Temple and Lehmann bounds for a Coulomb potential with an exponential well in the d wave

In the continuum in three dimensions, H = −½∇² + V(r) in atomic units, with V(r) = −1/r − 2e^(−0.25r). Bound the lowest level E with ℓ = 2, using N-term polynomials in r times r³ e^(−r) or in r² times r³ e^(−0.15r²) as reduced radial functions. Errors are relative to the binding energy.

Bounds are rounded outwards (lower ones down, upper ones up), and Temple's parameter ρ is rounded down. Errors and the gap come from the printed numbers.

Temple's bound, E ≥ ⟨H⟩ − σ²/(ρ − ⟨H⟩) with σ² = ⟨H²⟩ − ⟨H⟩², follows from (H − E)(H − ρ) ≥ 0. It needs a ρ above ⟨H⟩ and no higher than the rest of this sector's spectrum. Interval arithmetic shows V ≥ −0.0008 − 3.94/r. That Coulomb potential, a constant plus ½[−b/r] with b = 7.88, adds ½[−b²/(2n + 6)²] to that constant for n nodes. It therefore has its second level at −0.0008 + ½[−(7.88/8)²] ≈ −0.4859, so take ρ = −0.49. For reference, node counting gives −0.718831949 < E < −0.718831948. The tables give the N-term Ritz upper bound, that state's variance and Temple bound, and Lehmann's lower bound. Brackets give errors from the middle of the node count's interval.

For u = r³ e^(−r), Hu/u = 2/r − 0.5 − 2e^(−0.25r). ⟨1/r⟩ = 1/3 ≈ 0.333333 and ⟨e^(−0.25r)⟩ = 2097152/4782969 ≈ 0.438462, so ⟨H⟩ ≈ −0.710258. The square is 4/r² − 2/r + 0.25 − 8e^(−0.25r)/r + 2e^(−0.25r) + 4e^(−0.5r), so ⟨H²⟩ ≈ 0.53333333 − 0.66666667 + 0.25000000 − 1.31538716 + 0.87692477 + 0.83886080 ≈ 0.5170651 and σ² ≈ 0.012599. Temple subtracts 0.012599/0.22026 ≈ 0.05720.
With u normalized and ru added, the matrices of 1, H and H² are S ≈ [[1, 3.5], [3.5, 14]], H ≈ [[−0.710258, −2.47821], [−2.47821, −9.2003]] and G ≈ [[0.517065, 1.75394], [1.75394, 6.30878]]. From the unrounded entries, Ritz's equation is λ² + 1.02654λ + 0.224608 ≈ 0. Lehmann's bound, the best Temple bound in the span, is the root below ρ of det(G − ρH − λ(H − ρS)), here λ² + 0.469600λ − 0.196859 ≈ 0.
N | Ritz | its σ² | its Temple bound | Lehmann
1 | −0.7102 (1.2%) | 0.0126 | −0.768 (6.8%) | −0.768 (6.8%)
2 | −0.7103 (1.2%) | 0.0137 | −0.773 (7.5%) | −0.737 (2.5%)
3 | −0.7174 (0.20%) | 0.00174 | −0.7251 (0.87%) | −0.7218 (0.41%)
4 | −0.718778 (0.0075%) | 0.000167 | −0.71951 (0.094%) | −0.71936 (0.073%)
6 | −0.718815 (0.0024%) | 0.0000648 | −0.71910 (0.037%) | −0.71895 (0.016%)
8 | −0.718831862 (0.000012%) | 4.67×10⁻⁷ | −0.7188340 (0.00029%) | −0.7188335 (0.00022%)
At N = 8 (40 ms), the Ritz state's innermost 1% of probability carries 73% of σ², and its outermost 1% carries 9%. The node count's ρ = −0.375 would take Lehmann's bound to −0.71883289 (0.00013%).

For u = r³ e^(−0.15r²), Hu/u = −1/r + 1.05 − 0.045r² − 2e^(−0.25r). ⟨1/r⟩ = 8√30/(75√π) ≈ 0.32962065, ⟨r²⟩ = 35/3 ≈ 11.666667 and ⟨e^(−0.25r)⟩ ≈ 0.44953574, so ⟨H⟩ ≈ −0.7036921. The square is 1/r² − 2.1/r + 1.1025 + 0.09r − 0.0945r² + 0.002025r⁴ + 4e^(−0.25r)/r − 4.2e^(−0.25r) + 0.18r²e^(−0.25r) + 4e^(−0.5r), so ⟨H²⟩ ≈ 0.1200000 − 0.6922034 + 1.1025000 + 0.2966586 − 1.1025000 + 0.3543750 + 0.6327546 − 1.8880501 + 0.8394316 + 0.8471274 ≈ 0.510094 and σ² ≈ 0.014911. Temple subtracts 0.014911/0.21369 ≈ 0.06978.
Adding r²u gives S ≈ [[1, 11.6667], [11.6667, 175]], H ≈ [[−0.703692, −8.24822], [−8.24822, −107.27]] and G ≈ [[0.510094, 5.98744], [5.98744, 74.8623]]. From the unrounded entries, Ritz's equation is λ² + 0.976059λ + 0.191624 ≈ 0. Lehmann's is λ² + 0.845055λ + 0.0554517 ≈ 0.
N | Ritz | its σ² | its Temple bound | Lehmann
1 | −0.7036 (2.1%) | 0.0149 | −0.774 (7.7%) | −0.774 (7.7%)
2 | −0.7037 (2.1%) | 0.0149 | −0.774 (7.7%) | −0.774 (7.7%)
3 | −0.7167 (0.30%) | 0.00457 | −0.737 (2.5%) | −0.735 (2.2%)
4 | −0.7169 (0.27%) | 0.00419 | −0.736 (2.4%) | −0.734 (2.1%)
6 | −0.71837 (0.064%) | 0.00170 | −0.7259 (0.98%) | −0.7252 (0.89%)
8 | −0.71866 (0.024%) | 0.000875 | −0.7225 (0.51%) | −0.7223 (0.48%)
At N = 8 (1.3 s), the Ritz state's innermost 1% of probability carries 64% of σ², and its outermost 1% carries 5%.

With ρ = −0.49, the tables give at best −0.7188335 ≤ E ≤ −0.718831862, a gap of 0.00023%.